# Onsager's bound, improved by the squares of the random-phase approximation: one C–C π bond and three empty orbitals of lithium acetylide

Lithium acetylide (C₂HLi, SMILES [Li]C#C, with its heavy atoms numbered from the left). It lies along z. Bond lengths in Å: C2–C3 1.21. We keep 2 electrons in 6 localized RHF/def2-SVP orbitals, and freeze the other 14. Filled in the mean field: 1 = πy(C2–C3). Empty: 2 = sp(Li), 3 = px(Li), 4 = py(Li), 5 = πy*(C2–C3), 6 = outer πy(C2–C3). Outer orbitals lie beyond the valence shells. The exchange integrals (pq|pq) listed below are rounded up, to keep the repulsion positive.

H = Σ h_pq E_pq + ½ Σ (pq|rs) (E_pq E_rs − δ_qr E_ps), where E_pq = a†_p↑ a_q↑ + a†_p↓ a_q↓. It is defined by these rounded integrals, in units of 5 millihartree, with h_pq = h_qp and (pq|rs) = (qp|rs) = (rs|pq). Any others are zero.
h11 = −156, h22 = −48, h33 = −45, h44 = −45, h55 = −83, h66 = 14, h14 = 10, h15 = 1, h16 = 18, h45 = −11, h46 = −6, h56 = 4
(11|11) = 92, (11|22) = 28, (11|33) = 37, (11|44) = 38, (11|55) = 95, (11|66) = 81, (22|22) = 60, (22|33) = 47, (22|44) = 47, (22|55) = 29, (22|66) = 27, (33|33) = 53, (33|44) = 46, (33|55) = 38, (33|66) = 34, (44|44) = 53, (44|55) = 39, (44|66) = 35, (55|55) = 105, (55|66) = 82, (66|66) = 76
(14|14) = 3, (15|15) = 26, (16|16) = 14, (23|23) = 8, (24|24) = 8, (25|25) = 1, (26|26) = 1, (34|34) = 4, (45|45) = 2, (46|46) = 3, (56|56) = 10
(11|14) = −10, (11|15) = −1, (11|16) = −18, (11|46) = 10, (11|56) = 3, (22|14) = 2, (22|15) = 4, (22|16) = −1, (22|45) = −1, (22|46) = −4, (22|56) = 1, (33|14) = 1, (33|15) = 6, (33|16) = −2, (33|45) = −1, (33|46) = −1, (44|14) = 2, (44|15) = 6, (44|16) = −2, (44|45) = −1, (44|46) = −2, (44|56) = 1, (55|14) = −11, (55|15) = 3, (55|16) = −20, (55|45) = −1, (55|46) = 11, (55|56) = 2, (66|14) = −8, (66|15) = −6, (66|16) = −14, (66|45) = 1, (66|46) = 9, (66|56) = 4
(14|15) = 1, (14|16) = 4, (14|46) = −2, (15|16) = 1, (15|45) = −5, (15|56) = −10, (16|46) = −3, (16|56) = −3, (24|25) = −1, (24|26) = −2, (45|56) = 3

Proved bounds are rounded outwards, the gaps between them come from the printed numbers, and a number after “at most” is rounded up. Means, estimates and other approximate numbers below are rounded one at a time, so a list of them can miss its exact total in the last digit, and one that shows as zero may just be small. The bounds and gains that are used to compare choices come from unrounded coefficients, so a proof with rounded ones can differ from them. Choices that are combined are tuned again together, so their gains do not simply add.

The aim is to bound the lowest energy E of 2 electrons from below, by writing H as nonnegative operators plus a one-electron operator. Write E12 for E_pq with p = 1 and q = 2, n1 = E11, T12 = E12 + E21 and |A|² = A†A.

## The repulsion as a sum of squares

Measure the densities from their mean-field values: δn1 = n1 − 2, δn2 = n2, δn3 = n3, δn4 = n4, δn5 = n5 and δn6 = n6. Let X_pq be δn_p for p = q and T_pq for p < q, and W = ½ Σ (pq|rs) X_pq X_rs, summed over p ≤ q and r ≤ s. Then H − W = Σ h_pq E_pq + J − S. Here J is the mean field's Hartree potential less its Hartree energy, and S = ½ Σ (pr|rq) E_pq is the self-interaction:
J = −184 + 184 n1 + 56 n2 + 74 n3 + 76 n4 + 190 n5 + 162 n6 − 20 T14 − 2 T15 − 36 T16 + 20 T46 + 6 T56
S = 67.5 n1 + 39 n2 + 32.5 n3 + 36.5 n4 + 72 n5 + 52 n6 − 8 T14 − 0.5 T15 − 22 T16 − T45 + 6 T46 + 3.5 T56

Completing the square in each X in turn (a Cholesky factorization) writes W as a sum of squares of Hermitian operators, whose weights are all positive: δn1 46, δn2 26, δn3 6.7, δn4 5.1, δn5 3.4, δn6 2.1, T14 0.38, T15 8.6, T16 3.9, T23 4.0, T24 4.0, T25 0.44, T26 0.21, T34 2.0, T45 0.50, T46 0.26, T56 1.8. Dropping W, as Onsager did, leaves
H ≥ −184 − 39.5 n1 − 31 n2 − 3.5 n3 − 5.5 n4 + 35 n5 + 124 n6 − 2 T14 − 0.5 T15 + 4 T16 − 10 T45 + 8 T46 + 6.5 T56
A one-electron operator is least when the lowest eigenvectors of its matrix are filled with two electrons each. Its eigenvalues, rounded down, are −39.77, −31, −8.32, −3.5, 37.1 and 124.96, so E ≥ −184 − 2·39.77 = −263.54. Here and below, weights and slacks are shown rounded, but the weights' signs and the bounds on the eigenvalues were checked in exact arithmetic.

## A trial state

H is small enough to diagonalize numerically, so we use the ground state and its energy to choose a short trial state, allowing up to seven configurations and 26 determinants in all. For an upper bound, mix these configurations, where |000↑↓0⟩ means a†_4↑ a†_5↓ acting on the vacuum, and so on:
φ1 = |200000⟩
φ2 = |000020⟩
φ3 = |000002⟩
φ4 = |000↑↓0⟩ − |000↓↑0⟩
φ5 = |000↑0↓⟩ − |000↓0↑⟩
The determinant |200000⟩ has the energy −2·156 + 92 = −220. By the Slater–Condon rules, the lower triangle of ⟨φi|H + 220|φj⟩ is
φ1: 0
φ2: 26, 159
φ3: 14, 10, 324
φ4: 2, −24, 0, 266
φ5: 8, 6, 6, 10, 454
Take ψ = 50 φ1 − 8 φ2 − 2 φ3 − φ4 − φ5. Then ⟨ψ|H + 220|ψ⟩ = −12332 and ⟨ψ|ψ⟩ = 2572, so E ≤ −220 − 12332/2572 ≤ −224.79.

## Where the slack is

Dropping W treats every X as if it could stay at zero. But in |200000⟩ a transition density T_ia, from an orbital i to an emptier orbital a, has ⟨T_ia²⟩ = n_i − n_a, so the loss should be near ½ Σ (n_i − n_a)(ia|ia) = 3 + 26 + 14 = 43. The bounds are in fact about 38.75 apart, of which ⟨W⟩ in ψ is 33.84, and 4.90 is the one-electron operator's mean in ψ above its minimum. Rounding accounts for the remaining 0.01.

## Squares that nearly vanish on the ground state

The de-excitation E_ia gives zero on the mean-field state, so a square built around it wastes little. With a little T_ia added, w E_ia + c T_ia = (w + c) E_ia + c E_ai has the form of an annihilation operator of the random-phase approximation. For any C = Σ c_pq X_pq and w > 0,
|w E_ia + C|²/w = w E_ai E_ia + ½ (T_ia C + C T_ia) + C²/w + ½ [E_ai − E_ia, C].
The two middle terms come out of W. The commutator is a one-electron operator, by [E_pq, E_rs] = δ_qr E_ps − δ_ps E_rq. The first term has to be paid for by the gap between the two orbitals' levels, which are the coefficients of n_i and n_a in the bound on H above. The operator E_ai E_ia is at most 2, and vanishes if a is empty or i is full, so for any split w = u + v with u, v ≥ 0,
2u (2 − n_i) + 2v n_a − w E_ai E_ia ≥ 0.
Subtracting this from H raises level i by 2u and lowers level a by 2v. For an estimate take C = c T_ia alone. It uses up the term ½ K T_ia² of W, where K = (ia|ia), when c + c²/w = K/2, and its commutator c (n_a − n_i) then gains c for each electron that i has more than a. The levels meet when 2w + 2c reaches their gap Δ, which gives c = KΔ/(2K + 2Δ).

| excitation i → a | K | Δ | c | w | estimated gain |
| --- | --- | --- | --- | --- | --- |
| 1 → 4 | 3 | 34 | 1.4 | 15.6 | 2.8 |
| 1 → 5 | 26 | 74.5 | 9.64 | 27.6 | 19.3 |
| 1 → 6 | 14 | 163.5 | 6.45 | 75.3 | 12.9 |

Excitations that share an orbital have to share its distance from the Fermi level, so begin with the best set that share none, leaving out any that gains under a tenth as much as the largest. That is 1 → 5 alone, for an estimated gain of 19.3. Once T_ia² is used up, W can stay positive only if its other terms with T_ia go too. So each further X_pq enters C with about (ia|pq)/(1 + 2c/w), less whatever any other squares already take of that coupling. Since all the levels have to fit around one Fermi level, we take w and its split into u and v from a numerical optimization of every coefficient, and then tune them to suit this rule for C.

For 1 → 5 take u = 0 and v = 24:
48 n5 − 24 E51E15 ≥ 0
|24 E15 + C15|²/24 ≥ 0, with C15 = 9.35 T15 − 0.6 δn1 + 2.2 δn2 + 3.4 δn3 + 3.4 δn4 + 1.7 δn5 − 3.4 δn6 + 0.6 T14 + 0.6 T16 − 2.8 T45 − 5.6 T56
½ [E51 − E15, C15] = −9.35 n1 + 9.35 n5 + 1.4 T14 − 1.15 T15 + 2.8 T16 + 0.3 T45 + 0.3 T56

Subtract all these nonnegative operators from H. An exact Cholesky factorization confirms that what remains of W is still a sum of squares. Its terms in the T_ia² are roughly
1.5 T14² + 0.0074 T15² + 7.0 T16²
Dropping it leaves
H ≥ −184 − 30.15 n1 − 31 n2 − 3.5 n3 − 5.5 n4 − 22.35 n5 + 124 n6 − 3.4 T14 + 0.65 T15 + 1.2 T16 − 10.3 T45 + 8 T46 + 6.2 T56
Its eigenvalues, rounded down, are −31, −30.85, −27.47, −3.5, −0.4 and 124.71, so E ≥ −184 − 2·31 = −246.

The lower bound is at most 21.21 below the upper bound. Evaluating each nonnegative part in ψ shows where that slack lies.

| part | slack |
| --- | --- |
| the bound on E51E15 | 1.21 |
| the square for 1 → 5 | 1.47 |
| what remains of W | 15.88 |
| the one-electron part | 2.64 |
| rounding of the total and of the rows above | 0.01 |

## What to add next

- A square for another excitation takes its exchange integral out of W, but competes for the same gaps.
- The bound on E_ai E_ia is loose when both electrons have moved from i to a. Squares of pair operators can put that slack to use. A plain square leaves a loss of K − 2c = K²/(K + Δ), which is roughly twice the pair's true correlation energy, so they should win back about half of that.
- Any sum q of the δn is an integer, so q(q + 1) ≥ 0 and q(q − 1) ≥ 0. Subtracting a multiple of the first spends some of W to lower those orbitals' levels, and of the second to raise them, which can leave more room for u and v.
- A leftover term in T_ia lets the one-electron part mix i and a without paying any repulsion. Centring the squares on another density adds that density's potential, which can cancel the term.

With every coefficient optimized numerically, the inequalities used so far would give about −246.00. The table has a selection of candidates. The last column is how much each candidate would add to that, optimized in the same way (computed, not proved).

| candidate | evidence | gain |
| --- | --- | --- |
| a square for 1 → 4 | what remains of W's T14² term is 2.9 in ψ, and level 4 is now 24.7 above level 1 | 0.00 |
| a square for 1 → 6 | what remains of W's T16² term is 12.5 in ψ, and level 6 is now 154.2 above level 1 | 0.00 |
| pair squares for 1 → 5 | ½ K²/(K + Δ) ≈ 3.36 | 0.00 |
| a downward shift of levels 1 and 5 | now at −30.2 and −22.4 | 0.59 |
| an upward shift of level 2 | now at −31.0 | 0.46 |
| new centres | T14 has the coefficient −3.4, and level 4 is now 24.7 above level 1 | 1.32 |

Go through the best candidates in order of gain, keeping each that still adds enough to those already kept, up to three now and two more in a second and last round. What counts as enough is set afresh in each round, from its best gain and the distance to the upper bound. Take new centres, for a bound of about −244.68.

After that the others would add: a square for 1 → 4, 2.61; a square for 1 → 6, 11.14; pair squares for 1 → 5, 2.26; a downward shift of levels 1 and 5, 0.04; an upward shift of level 2, 0.00.

Take a square for 1 → 6 and a square for 1 → 4 as well, for a bound of about −230.96.

## The improved proof

Start again from Onsager's form of H, with new weights and with operators D in place of the C. The weights are found as before, and the D follow the same rule as the C. With that rule and the rounding, the proof can fall short of the optimized bound.

For 1 → 5 take u = 0 and v = 20:
40 n5 − 20 E51E15 ≥ 0
|20 E15 + D15|²/20 ≥ 0, with D15 = 8.96 T15 − 0.3 δn1 + 2.1 δn2 + 3.2 δn3 + 3.2 δn4 + 1.9 δn5 − 3 δn6 + 0.43 T14 + 0.19 T16 − 2.6 T45 − 5.3 T56
½ [E51 − E15, D15] = −8.96 n1 + 8.96 n5 + 1.3 T14 − 1.1 T15 + 2.65 T16 + 0.215 T45 + 0.095 T56

For 1 → 6 take u = 0 and v = 55.9:
111.8 n6 − 55.9 E61E16 ≥ 0
|55.9 E16 + D16|²/55.9 ≥ 0, with D16 = 6.27 T16 − 14.2 δn1 − δn2 − 1.7 δn3 − 1.8 δn4 − 15.8 δn5 − 11 δn6 + 3.01 T14 + 0.52 T15 − 2.4 T46 − 2.4 T56
½ [E61 − E16, D16] = −6.27 n1 + 6.27 n6 + 1.2 T14 + 1.2 T15 − 1.6 T16 + 1.505 T46 + 0.26 T56

For 1 → 4 take u = 0 and v = 3.5:
7 n4 − 3.5 E41E14 ≥ 0
|3.5 E14 + D14|²/3.5 ≥ 0, with D14 = 1.02 T14 − 5.3 δn1 + 1.3 δn2 + 0.7 δn3 + 1.3 δn4 − 5.9 δn5 − 4.2 δn6 + 0.08 T15 + 0.19 T16 + 0.1 T45 − 1.1 T46 + 0.3 T56
½ [E41 − E14, D14] = −1.02 n1 + 1.02 n4 − 3.3 T14 − 0.05 T15 + 0.55 T16 + 0.04 T45 + 0.095 T46

To recentre, replace each X by X − x in the D and in what remains of W, and each E_ia in its square by E_ia − x_ia/2. These squares stay nonnegative, and the commutators don't change. The x are tuned numerically along with the weights, and x_ia tends to have the opposite sign to the leftover coefficient of T_ia:
−0.2 for δn1, 0.1 for δn2, 0.06 for δn4, 0.1 for δn5, 0.02 for δn6, 0.02 for T14, −0.08 for T16, 0.14 for T45, −0.04 for T46, −0.06 for T56
The old squares minus the new ones is linear in the X, and joins the one-electron part. It is Σ (pq|rs) x_pq (X_rs − ½ x_rs) + ½ Σ w x_ia (T_ia − ½ x_ia). That comes to
2.39841 − 1.54 n1 + 6.74 n2 + 4.62 n3 + 4.96 n4 − 0.94 n5 − 1.18 n6 + 0.915 T14 + 0.98 T15 − 1.876 T16 − 0.14 T45 − 1.16 T46 − 0.1 T56

Subtract all these nonnegative operators from H. An exact Cholesky factorization confirms that what remains of W is still a sum of squares. Its terms in the T_ia² are roughly
0.011 T14² + 0.019 T15² + 0.015 T16²
Dropping it leaves
H ≥ −181.60159 − 24.79 n1 − 24.26 n2 + 1.12 n3 − 8.56 n4 − 14.9 n5 + 4.75 n6 − 0.285 T14 + 0.43 T15 + 0.524 T16 − 10.395 T45 + 5.24 T46 + 6.045 T56
Its eigenvalues, rounded down, are −24.83, −24.75, −24.26, −0.9, 1.12 and 6.95, so E ≥ −181.60159 − 2·24.83 = −231.26159.

The lower bound is at most 6.48 below the upper bound. Evaluating each nonnegative part in ψ shows where that slack lies.

| part | slack |
| --- | --- |
| the bound on E51E15 | 1.01 |
| the square for 1 → 5 | 1.99 |
| the bound on E61E16 | 0.22 |
| the square for 1 → 6 | 0.65 |
| the bound on E41E14 | 0.01 |
| the square for 1 → 4 | 0.74 |
| what remains of W | 1.23 |
| the one-electron part | 0.62 |
| rounding of the total and of the rows above | 0.01 |

## Result

So, rounding outwards, −231.27 ≤ E ≤ −224.79 is proved for this Hamiltonian. The window is 6.48 wide (about 32 millihartree), against the 4.79 by which the upper bound lies below the mean-field determinant. Diagonalizing in floating point gives E ≈ −224.90, which isn't part of the proof.

# The same method for two N–H σ bonds of nitrosamine

Nitrosamine (H₂N₂O, SMILES NN=O, with its heavy atoms numbered from the left). Bond lengths in Å: N1–H4 1.02; N1–H5 1.01. We keep 4 electrons in 4 localized RHF/6-31G* orbitals, and freeze the other 20. Filled in the mean field: 1 = σ(N1–H4), 2 = σ(N1–H5). Empty: 3 = σ*(N1–H5), 4 = σ*(N1–H4). The exchange integrals (pq|pq) listed below are rounded up, to keep the repulsion positive.

H = Σ h_pq E_pq + ½ Σ (pq|rs) (E_pq E_rs − δ_qr E_ps), where E_pq = a†_p↑ a_q↑ + a†_p↓ a_q↓. It is defined by these rounded integrals, in units of 5 millihartree, with h_pq = h_qp and (pq|rs) = (qp|rs) = (rs|pq). Any others are zero.
h11 = −521, h22 = −525, h33 = −303, h44 = −302, h12 = −41, h13 = −7, h14 = −58, h23 = −58, h24 = −6, h34 = −7
(11|11) = 156, (11|22) = 95, (11|33) = 89, (11|44) = 136, (22|22) = 157, (22|33) = 137, (22|44) = 89, (33|33) = 134, (33|44) = 83, (44|44) = 133
(12|12) = 4, (13|13) = 5, (14|14) = 34, (23|23) = 34, (24|24) = 5, (34|34) = 4
(11|12) = 4, (11|13) = −3, (11|14) = 13, (11|23) = 24, (11|24) = 6, (11|34) = −2, (22|12) = 4, (22|13) = 6, (22|14) = 24, (22|23) = 13, (22|24) = −3, (22|34) = −2, (33|12) = 2, (33|13) = 5, (33|14) = 22, (33|23) = 1, (33|24) = −3, (33|34) = −2, (44|12) = 2, (44|13) = −3, (44|14) = 2, (44|23) = 22, (44|24) = 5, (44|34) = −2
(12|13) = 3, (12|14) = 3, (12|23) = 3, (12|24) = 3, (12|34) = 2, (13|23) = −2, (13|24) = 2, (13|34) = 3, (14|23) = 11, (14|24) = −2, (14|34) = −3, (23|34) = −3, (24|34) = 3

The aim is to bound the lowest energy E of 4 electrons from below, by writing H as nonnegative operators plus a one-electron operator.

## The repulsion as a sum of squares

Measure the densities from their mean-field values: δn1 = n1 − 2, δn2 = n2 − 2, δn3 = n3 and δn4 = n4. Then H − W = Σ h_pq E_pq + J − S.
J = −1006 + 502 n1 + 504 n2 + 452 n3 + 450 n4 + 16 T12 + 6 T13 + 74 T14 + 74 T23 + 6 T24 − 8 T34
S = 99.5 n1 + 100 n2 + 88.5 n3 + 88 n4 + 2 T12 + T13 + 10.5 T14 + 10 T23 + T24 − 2 T34

Completing the square in each X in turn (a Cholesky factorization) writes W as a sum of squares of Hermitian operators, whose weights are all positive: δn1 78, δn2 50, δn3 7.0, δn4 7.0, T12 1.8, T13 0.96, T14 8.9, T23 7.4, T24 0.74, T34 0.56. Dropping W, as Onsager did, leaves
H ≥ −1006 − 118.5 n1 − 121 n2 + 60.5 n3 + 60 n4 − 27 T12 − 2 T13 + 5.5 T14 + 6 T23 − T24 − 13 T34
Its eigenvalues, rounded down, are −146.88, −93.05, 47.34 and 73.56, so E ≥ −1006 − 2·146.88 − 2·93.05 = −1485.86.

## A trial state

H is small enough to diagonalize numerically, so we use the ground state and its energy to choose a short trial state, allowing up to seven configurations and 26 determinants in all. For an upper bound, mix these configurations, where |↑↓02⟩ means a†_1↑ a†_2↓ a†_4↑ a†_4↓ acting on the vacuum, and so on:
φ1 = |2200⟩
φ2 = |0202⟩
φ3 = |2020⟩
φ4 = |↑↑↓↓⟩ − 2|↑↓↑↓⟩ + |↑↓↓↑⟩ + |↓↑↑↓⟩ − 2|↓↑↓↑⟩ + |↓↓↑↑⟩
φ5 = |↑↓02⟩ − |↓↑02⟩
φ6 = |↑↓20⟩ − |↓↑20⟩
φ7 = |0022⟩
The determinant |2200⟩ has the energy −2·521 − 2·525 + 156 + 157 + 4·95 − 2·4 = −1407. By the Slater–Condon rules, the lower triangle of ⟨φi|H + 1407|φj⟩ is
φ1: 0
φ2: 34, 389
φ3: 34, 0, 395
φ4: 66, 54, 54, 4956
φ5: 4, −62, 0, 78, 800
φ6: 4, 0, −62, 78, 8, 802
φ7: 0, 34, 34, 66, −4, −4, 788
Take ψ = 100 φ1 − 9 φ2 − 9 φ3 − φ4 − φ5 − φ6 + φ7. Then ⟨ψ|H + 1407|ψ⟩ = −67650 and ⟨ψ|ψ⟩ = 10179, so E ≤ −1407 − 67650/10179 ≤ −1413.64.

## Where the slack is

Dropping W treats every X as if it could stay at zero. But in |2200⟩ a transition density T_ia, from an orbital i to an emptier orbital a, has ⟨T_ia²⟩ = n_i − n_a, so the loss should be near ½ Σ (n_i − n_a)(ia|ia) = 5 + 34 + 34 + 5 = 78. The bounds are in fact about 72.22 apart, of which ⟨W⟩ in ψ is 65.15, and 7.07 is the one-electron operator's mean in ψ above its minimum.

## Squares that nearly vanish on the ground state

| excitation i → a | K | Δ | c | w | estimated gain |
| --- | --- | --- | --- | --- | --- |
| 1 → 3 | 5 | 179 | 2.43 | 87.1 | 4.9 |
| 1 → 4 | 34 | 178.5 | 14.3 | 75.0 | 28.6 |
| 2 → 3 | 34 | 181.5 | 14.32 | 76.4 | 28.6 |
| 2 → 4 | 5 | 181 | 2.43 | 88.1 | 4.9 |

Excitations that share an orbital have to share its distance from the Fermi level, so begin with the best set that share none, leaving out any that gains under a tenth as much as the largest. That is 1 → 4 and 2 → 3, for an estimated gain of 57.2. Once T_ia² is used up, W can stay positive only if its other terms with T_ia go too. So each further X_pq enters C with about (ia|pq)/(1 + 2c/w), less whatever any other squares already take of that coupling.

For 1 → 4 take u = 26 and v = 29:
104 − 52 n1 + 58 n4 − 55 E41E14 ≥ 0
|55 E14 + C14|²/55 ≥ 0, with C14 = 13.45 T14 + 7.3 δn1 + 15.5 δn2 + 14.8 δn3 + 1.8 T12 + 0.1 T13 + 3.67 T23 − 1.4 T24 − 1.8 T34
½ [E41 − E14, C14] = −13.45 n1 + 13.45 n4 + 0.7 T12 + 0.9 T13 + 3.65 T14 + 0.9 T24 + 0.05 T34

For 2 → 3 take u = 29 and v = 27:
116 − 58 n2 + 54 n3 − 56 E32E23 ≥ 0
|56 E23 + C23|²/56 ≥ 0, with C23 = 13.49 T23 + 15.5 δn1 + 7.4 δn2 − 0.7 δn3 + 14.8 δn4 + 1.9 T12 − 1.4 T13 + 3.74 T14 + 0.1 T24 − 1.9 T34
½ [E32 − E23, C23] = −13.49 n2 + 13.49 n3 + 0.7 T12 + 0.95 T13 + 4.05 T23 + 0.95 T24 + 0.05 T34

Subtract all these nonnegative operators from H. An exact Cholesky factorization confirms that what remains of W is still a sum of squares. Its terms in the T_ia² are roughly
2.5 T13² + 0.011 T14² + 0.015 T23² + 2.5 T24²
Dropping it leaves
H ≥ −1226 − 53.05 n1 − 49.51 n2 − 6.99 n3 − 11.45 n4 − 28.4 T12 − 3.85 T13 + 1.85 T14 + 1.95 T23 − 2.85 T24 − 13.1 T34
Its eigenvalues, rounded down, are −79.78, −23.82, −22.48 and 5.06, so E ≥ −1226 − 2·79.78 − 2·23.82 = −1433.2.

The lower bound is at most 19.56 below the upper bound.

| part | slack |
| --- | --- |
| the bound on E41E14 | 0.95 |
| the square for 1 → 4 | 1.98 |
| the bound on E32E23 | 0.97 |
| the square for 2 → 3 | 1.93 |
| what remains of W | 10.33 |
| the one-electron part | 3.40 |

## What to add next

With every coefficient optimized numerically, the inequalities used so far would give about −1432.98. The table has a selection of candidates. The last column is how much each candidate would add to that, optimized in the same way (computed, not proved).

| candidate | evidence | gain |
| --- | --- | --- |
| a square for 1 → 3 | what remains of W's T13² term is 4.8 in ψ, and level 3 is now 46.1 above level 1 | 3.75 |
| a square for 2 → 4 | what remains of W's T24² term is 4.8 in ψ, and level 4 is now 38.1 above level 2 | 3.26 |
| pair squares for 1 → 4 | ½ K²/(K + Δ) ≈ 2.72 | 2.54 |
| pair squares for 2 → 3 | ½ K²/(K + Δ) ≈ 2.68 | 2.55 |
| an upward shift of levels 1 and 4 | now at −53.1 and −11.5 | 0.00 |
| a downward shift of levels 2 and 3 | now at −49.5 and −7.0 | 0.00 |
| new centres | T13 has the coefficient −3.9, and level 3 is now 46.1 above level 1 | 1.44 |

Take a square for 1 → 3, a square for 2 → 4 and pair squares for 2 → 3, for a bound of about −1422.63.

After that the others would add: pair squares for 1 → 4, 2.67; an upward shift of levels 1 and 4, 0.00; a downward shift of levels 2 and 3, 0.00; new centres, 0.36.

Take pair squares for 1 → 4 as well, for a bound of about −1419.96.

## The improved proof

Start again from Onsager's form of H, with new weights and with operators D in place of the C.

With the pair operator P_p = a_p↓ a_p↑, the bound on E_ai E_ia still holds after subtracting 2u |P_i†|² + 2v |P_a|². Put in their place 2u |P_i† + t P_a†|² + 2v |P_a + t P_i|², which nearly vanish if −t is near the amplitude for moving the pair from i to a. Since 2 (P_a†P_i + P_i†P_a) = T_ia² − 2 E_ai E_ia + n_a − n_i, 2|P_i|² ≤ n_i and 2|P_a†|² ≤ 2 − n_a, that gives
2u (2 − n_i) + 2v n_a + ½ s (T_ia² + n_a − n_i) + u t² (2 − n_a) + v t² n_i − w E_ai E_ia ≥ 0,
where s = 2 (u + v) t and w = u + v + s. We round u t² and v t² up.

For 1 → 4 take u = 21, v = 23 and s = 12, so that t ≈ 0.14:
84.8 − 47.57 n1 + 51.6 n4 + 6 T14² − 56 E41E14 ≥ 0
|56 E14 + D14|²/56 ≥ 0, with D14 = 9.17 T14 + 8 δn1 + 17.1 δn2 + 16.6 δn3 − 0.2 δn4 + 2.1 T12 + 0.14 T13 + 4.16 T23 − 1.33 T24 − 2 T34
½ [E41 − E14, D14] = −9.17 n1 + 9.17 n4 + 0.665 T12 + T13 + 4.1 T14 + 1.05 T24 + 0.07 T34

For 2 → 3 take u = 23, v = 20 and s = 13, so that t ≈ 0.15:
93.06 − 52.04 n2 + 45.97 n3 + 6.5 T23² − 56 E32E23 ≥ 0
|56 E23 + D23|²/56 ≥ 0, with D23 = 8.79 T23 + 17.3 δn1 + 8.1 δn2 − δn3 + 16.7 δn4 + 2.1 T12 − 1.29 T13 + 4.16 T14 + 0.16 T24 − 2 T34
½ [E32 − E23, D23] = −8.79 n2 + 8.79 n3 + 0.645 T12 + 1.05 T13 + 4.55 T23 + T24 + 0.08 T34

For 1 → 3 take u = 5.8 and v = 4.3:
23.2 − 11.6 n1 + 8.6 n3 − 10.1 E31E13 ≥ 0
|10.1 E13 + D13|²/10.1 ≥ 0, with D13 = 2.01 T13 − 2.1 δn1 + 4.7 δn2 + 3.7 δn3 − 2 δn4 + 2 T12 + 0.03 T14 − 0.23 T23 + 0.81 T24 + 1.9 T34
½ [E31 − E13, D13] = −2.01 n1 + 2.01 n3 + 0.115 T12 − 2.9 T13 − 0.95 T14 + T23 + 0.015 T34

For 2 → 4 take u = 3.1 and v = 4:
12.4 − 6.2 n2 + 8 n4 − 7.1 E42E24 ≥ 0
|7.1 E24 + D24|²/7.1 ≥ 0, with D24 = 1.89 T24 + 4.3 δn1 − 2 δn2 − 1.8 δn3 + 3.4 δn4 + 1.8 T12 + 0.57 T13 − 0.17 T14 + 0.02 T23 + 1.7 T34
½ [E42 − E24, D24] = −1.89 n2 + 1.89 n4 + 0.085 T12 + 0.9 T14 − 0.85 T23 − 2.7 T24 + 0.01 T34

Subtract all these nonnegative operators from H. An exact Cholesky factorization confirms that what remains of W is still a sum of squares. Its terms in the T_ia² are roughly
0.014 T13² + 0.015 T14² + 0.016 T23² + 0.0099 T24²
Dropping it leaves
H ≥ −1219.46 − 48.15 n1 − 52.08 n2 − 4.87 n3 − 10.66 n4 − 28.51 T12 − 1.15 T13 + 1.45 T14 + 1.3 T23 − 0.35 T24 − 13.175 T34
Its eigenvalues, rounded down, are −78.71, −21.72, −21.24 and 5.89, so E ≥ −1219.46 − 2·78.71 − 2·21.72 = −1420.32.

The lower bound is at most 6.68 below the upper bound.

| part | slack |
| --- | --- |
| the bound on E41E14 | 0.26 |
| the square for 1 → 4 | 0.55 |
| the bound on E32E23 | 0.38 |
| the square for 2 → 3 | 0.48 |
| the bound on E31E13 | 0.35 |
| the square for 1 → 3 | 0.93 |
| the bound on E42E24 | 0.25 |
| the square for 2 → 4 | 1.10 |
| what remains of W | 0.64 |
| the one-electron part | 1.73 |
| rounding of the total and of the rows above | 0.01 |

## Result

So −1420.32 ≤ E ≤ −1413.64 is proved for this Hamiltonian. The window is 6.68 wide (about 33 millihartree), against the 6.64 by which the upper bound lies below the mean-field determinant. Diagonalizing in floating point gives E ≈ −1413.82, which isn't part of the proof.